Smearing bounds for an electron gas in three bands

Point charges Z fill space on a rigid background of charge density −3/(4πr_s³), with Coulomb forces, in Hartree units. We bound the ground-state energy per particle, ε, at r_s = 0.3, 1, 8 and 50.

Species | Fixed share | Z | Principal masses | Statistics
A | 0.2 | 1 | 1 | Fermi, four flavours
B | 0.5 | 1 | 4, 4, 8 | Fermi, four flavours
C | 0.3 | 1 | 8, 8, 160 | Fermi, two flavours

Bounds are rounded outwards (lower ones down, upper ones up), and each species' trial energy is rounded up. Gaps come from the printed numbers.

Following Lieb and Narnhofer, smear each charge over a radius R, with a share Q(y) of it within yR. By Newton's theorem that lowers the repulsion, and with the self-energies Z²α/R added the electrostatic energy is positive. Here α = (1 + ∫₀¹Q²/y² dy)/2. The background costs ZβR²/(2r_s³) more, with β = ∫₀¹y² dQ. The best R = r_s∛(Zα/β) bounds the potential energy by −cZ^(5/3)/r_s, where c = (3/2)∛(α²β).

(a) The density ∝ (1 + y)(1 − y²) has Q = (20/13)y³ + (15/13)y⁴ − (12/13)y⁵ − (10/13)y⁶, so Q²/y² = (400/169)y⁴ + (600/169)y⁵ − (255/169)y⁶ − (760/169)y⁷ − (12/13)y⁸ + (240/169)y⁹ + (100/169)y¹⁰. Then 2α = 1 + 80/169 + 100/169 − 255/1183 − 95/169 − 4/39 + 24/169 + 100/1859 = 53899/39039, and β = 12/13 + 10/13 − 60/91 − 15/26 = 83/182. So ∛(α/β) = 1.148 and c ≤ 0.9019.

(b) The density ∝ (1 − y⁶)/y has Q = (4/3)y² − (1/3)y⁸, so Q²/y² = (16/9)y² − (8/9)y⁸ + (1/9)y¹⁴. Then 2α = 1 + 16/27 − 8/81 + 1/135 = 608/405, and β = 2/3 − 4/15 = 2/5. So ∛(α/β) = 1.233 and c ≤ 0.9129.

(c) The density ∝ (1 − y⁵)/y² has Q = (6/5)y − (1/5)y⁶, so Q²/y² = 36/25 − (12/25)y⁵ + (1/25)y¹⁰. Then 2α = 1 + 36/25 − 2/25 + 1/275 = 26/11, and β = 2/5 − 3/20 = 1/4. So ∛(α/β) = 1.678 and c ≤ 1.0563.

The uniform ball has α = β = 3/5 and c = 9/10, the best of these. Ideal Fermi seas, with the masses' geometric mean, bound the kinetic energy by (0.2 × 0.23805 + 0.5 × 0.087009 + 0.3 × 0.022803)/r_s² = 0.097955/r_s². From above, fermions take the best of a Fermi sea, a polarized one and a polarized determinant of Gaussians on a bcc lattice. The species are either mixed but independent, or apart in neutral domains, and the table has each one's energy per particle.

r_s | 0.3 | 1 | 8 | 50
ε ≥, (a) | −1.918 | −0.8040 | −0.1113 | −0.01800
ε ≥, (b) | −1.955 | −0.8150 | −0.1126 | −0.01822
ε ≥, (c) | −2.433 | −0.9584 | −0.1306 | −0.02109
ε ≥, uniform balls | −1.912 | −0.8021 | −0.1110 | −0.01797
A mixed | 1.937 (sea) | 0.0254 (sea) | −0.0359 (crystal) | −0.00858 (crystal)
B mixed | 0.015 (sea) | −0.2341 (polarized) | −0.0674 (crystal) | −0.01284 (crystal)
C mixed | −0.676 (polarized) | −0.3606 (crystal) | −0.0643 (crystal) | −0.01131 (crystal)
ε ≤, mixed | 0.193 | −0.2201 | −0.0601 | −0.01152
A apart | 6.523 (sea) | 0.3325 (sea) | −0.0457 (crystal) | −0.01366 (crystal)
B apart | 0.336 (sea) | −0.2231 (polarized) | −0.0816 (crystal) | −0.01598 (crystal)
C apart | −0.714 (polarized) | −0.4607 (crystal) | −0.0926 (crystal) | −0.01667 (crystal)
ε ≤, apart | 1.259 | −0.1832 | −0.0777 | −0.01572
best gap/(0.9/r_s) | 70% | 65% | 30% | 13%